Do 5dπ and 6hσ cross in CB¹⁰⁺?

An electron in ℝ³ has H = −½Δ − 6/r_A − 5/r_B in atomic units, with A and B fixed R apart. In ξ = (r_A+r_B)/R and η = (r_B−r_A)/R, the level 5dπ has axial angular momentum m = 1, 2 nodes in ξ and one node in η, and 6hσ has m = 0, no node in ξ and 5 nodes in η (the names are those of the united atom). Are their energies E(R) ever equal?

Bounds are rounded outwards (lower ones down, upper ones up). The column "apart by at least" and the percentage come from the printed bounds.

5dπ starts from charge 11's 5d as −121/50 − 0.2766R². 4pπ and 5dπ never cross, so at large R they end at −9/8 (n = 4 on A) and −25/32 (n = 4 on B), 5dπ with parabolic numbers n₁ = 2, n₂ = 0. There it is about −25/32 − 6/R + 72/(5R²).
6hσ starts from charge 11's 6h as −121/72 − 0.02612R². The levels 1sσ, 2pσ, … differ only in η nodes and never cross. At large R the first 5 go to A's n = 1 to 3 and B's n = 1 to 2, so 6hσ ends at −25/18 on B, with n = 3 and parabolic numbers n₁ = 0, n₂ = 2. There it is about −25/18 − 6/R − 54/(5R²).
These series put 5dπ lower at small R and 6hσ lower at large R.

With E = −2p²/R², 2r_Ar_B(H−E) is the sum of X = −∂(ξ²−1)∂ + m²/(ξ²−1) + p²(ξ²−1) − 11Rξ on ξ > 1 and Y = −∂(1−η²)∂ + m²/(1−η²) + p²(1−η²) − Rη on |η| < 1. 5dπ pairs X's third eigenvalue α with Y's second β, and 6hσ the lowest with the sixth. As α + β grows with p and vanishes at the level, a level is above a trial energy exactly when its α + β > 0 there. On Laguerre and Legendre series, X and Y are diagonal plus a sum of squares. Dropping the squares beyond a cut gives exact floors under α and β, and zeroing the coefficients beyond it gives ceilings.
At R = 2 and p = 2, 5dπ has α ≤ −10.7 and β ≤ 8.4, so α + β ≤ −2.3; 6hσ has α ≥ −30 and β ≥ 32, so α + β ≥ 2. So 5dπ < −2(2/2)² < 6hσ.
At R = 3.5 and p = 3.5, 5dπ has α ≥ −11 and β ≥ 13, so α + β ≥ 2; 6hσ has α ≤ −38.7 and β ≤ 36.3, so α + β ≤ −2.4. So 6hσ < −2(3.5/3.5)² < 5dπ.
Hence they cross between 2 and 3.5. At 3.5, cuts at N Laguerre and L Legendre terms give:
N | L | 6hσ | 5dπ | apart by at least | time
4 | 7 | [−2.79, −2.21] | [−1.86, −1.84] | 0.35 | 6 ms
4 | 9 | [−2.285, −2.273] | [−1.858, −1.847] | 0.415 | 6 ms

Bisecting [2, 3.5], with cuts that enclose each level to 1/30 of their difference before rounding:
R | 5dπ | 6hσ | lower | N, L (each the larger of the two levels')
3 | [−1.96, −1.95] | [−2.06, −2.05] | 6hσ | 5, 9
2.5 | [−2.07, −2.05] | [−1.91, −1.89] | 5dπ | 5, 8
2.8 | [−1.9933, −1.9932] | [−1.9838, −1.9837] | 5dπ | 5, 10
2.9 | [−1.973, −1.972] | [−2.019, −2.017] | 6hσ | 5, 10
2.85 | [−1.983, −1.982] | [−2.001, −2.000] | 6hσ | 5, 10
2.82 | [−1.9890, −1.9889] | [−1.9904, −1.9903] | 6hσ | 5, 10
2.81 | [−1.9912, −1.9910] | [−1.9871, −1.9870] | 5dπ | 5, 10
2.815 | [−1.9901, −1.9900] | [−1.9888, −1.9886] | 5dπ | 5, 10
A crossing lies in [2.815, 2.82], a range of 0.18%. The product RE falls as R grows, by the virial theorem, so the energy there is between 2.82×(−1.989)/2.815 ≥ −1.9926 and 2.815×(−1.99)/2.82 ≤ −1.9864, using long cuts for 5dπ's floor at 2.82 and its ceiling at 2.815.

There, uncertified, 5dπ has kinetic energy 1.39, ⟨ξ⟩ = 2.04 and ⟨η⟩ = −0.29 in its eigenfunctions of X and Y, and 6hσ has 2.93, 1.73 and −0.02, so the slopes differ by 1.54/2.82 ≈ 0.55.

Since RE falls, on a stretch [x, y] the difference 5dπ − 6hσ is at least (y × 5dπ's floor at y − x × 6hσ's ceiling at x)/y:
on [5.7, 8], (5.7×2.6 − 8×1.4)/8 ≥ 0.452;
on [4, 5.7], (4×2.4 − 5.7×1.6)/5.7 ≥ 0.0842;
on [3.5, 4], (3.5×2.27 − 4×1.77)/4 ≥ 0.216.
That excludes a crossing from 3.5 to 8.